A strict-correlation bound on the ground state of three electrons hopping on 7 sites of a face-centred cubic lattice

A finite lattice model has three spin-polarized electrons, at most one per site. With coordinates in units of 1/√2, the sites are A (2,0,0), B (1,1,0), C (2,2,0), D (1,0,1), E (0,1,1), F (1,2,1), G (0,0,2). The Coulomb pair energy 60/r is rounded to w = 60, 42, 35, 30, 24 at squared distances r² = 1, 2, 3, 4, 6. A trap 18r² around B gives the rounded site energies v = A 18, B 0, C 18, D 18, E 18, F 18, G 54. With n_i counting the particles on site i, the Hamiltonian is Ĥ = T + Σ v_i n_i + W, where W is the total repulsion and T hops with amplitude −t = −20 along the bonds AB, AD, BC, BD, BE, BF, CF, DE, DG, EF, EG. E₀ is its lowest eigenvalue.

Bounds are rounded outwards (lower ones down, upper ones up). Gaps come from the printed numbers.

The pair energies are
   B  C  D  E  F  G
A 60 42 60 35 35 30
B    60 60 60 60 35
C       35 35 60 24
D          60 42 60
E             60 60
F                35

Upper bounds. Without hopping, the best configuration (list of occupied sites) is ACE, with repulsion 42 + 35 + 35 = 112 and site energy 54, so E₀ ≤ 166. A trial vector from diagonalizing 35 states gives E₀ ≤ 86.36, with ⟨n⟩ = A 0.73, B 0.29, C 0.55, D 0.29, E 0.50, F 0.33, G 0.30 (rounding makes them total 2.99). Gaps are relative to the 79.64 that hopping gains.

Lower bounds. For any potential u, Ĥ = (T + Σ (v_i + u_i) n_i) + (W − Σ u_i n_i). The first part describes free fermions, and is at least the sum of its lowest filled levels, which are rounded down here. The second is classical, and is at least its minimum over the 35 configurations.
1. Take u = 0. The filled levels sum to −55.30 − 4.32 + 9.02 = −50.60. The classical minimum is 96, at ACG. So E₀ ≥ 45.40 (gap 51%).
2. Take u = −v, which leaves bare hopping. The filled levels sum to −68.90 − 25.58 − 12.37 = −106.85. The classical minimum is 112 + 54 = 166, at ACE. So E₀ ≥ 59.15 (gap 34%).
3. Take the mean field of the trial occupations, Σ_{j≠i} w_ij ⟨n_j⟩, rounded and shifted: u = (0, 59, 7, 46, 21, 33, 8). The filled levels sum to −22.00 + 11.79 + 21.93 = 11.72. The classical minimum is 162 − 138 = 24, at BDF. So E₀ ≥ 35.72 (gap 64%).
4. Maximize over u, which is Kohn–Sham theory with the strictly correlated functional, and round: u = (17, 44, 11, 35, 20, 19, 0). The filled levels sum to −27.17 + 14.02 + 27.03 = 13.88. The classical minimum is 125 − 61 = 64, at ABG (tied with ACE, AFG, BCG, BDF and CDE). So E₀ ≥ 77.88 (gap 11%).

Before u is rounded, mixtures of the free ground states and of the classical minima share one density, A 0.68, B 0.32, C 0.54, D 0.30, E 0.52, F 0.38, G 0.26 (uncertified). The determinant of the filled levels is itself a trial state, with energy at most 87.8. The gap of 8.48 has two sources: the trial vector lies 1.12 above step 4's sum of levels and 7.36 above its classical minimum. Eight of the vector's likeliest configurations are
configuration | repulsion W | Σu | W − Σu above its minimum | probability
ACE | 42 + 35 + 35 = 112 | 48 | 0 | 0.200
AEF | 35 + 35 + 60 = 130 | 56 | 10 | 0.089
ACG | 42 + 30 + 24 = 96 | 28 | 4 | 0.087
AFG | 35 + 30 + 35 = 100 | 36 | 0 | 0.072
ACD | 42 + 60 + 35 = 137 | 63 | 10 | 0.063
CDE | 35 + 35 + 60 = 130 | 66 | 0 | 0.051
ADF | 60 + 35 + 42 = 137 | 71 | 2 | 0.051
ABE | 60 + 35 + 60 = 155 | 81 | 10 | 0.047

Changing the hopping, with u optimized anew and each gap relative to that hopping's gain:
t | E₀ ≥, with u = 0 | E₀ ≥, best u | E₀ ≤ | gap
1 | 129.2 | 165.239 | 165.632 | 107%
3 | 123.1 | 159.77 | 162.57 | 82%
10 | 94.5 | 128.37 | 135.89 | 25%
20 | 45.4 | 77.88 | 86.36 | 11%
30 | −6.1 | 25.61 | 34.45 | 6.7%
100 | −376.6 | −346.43 | −337.05 | 1.9%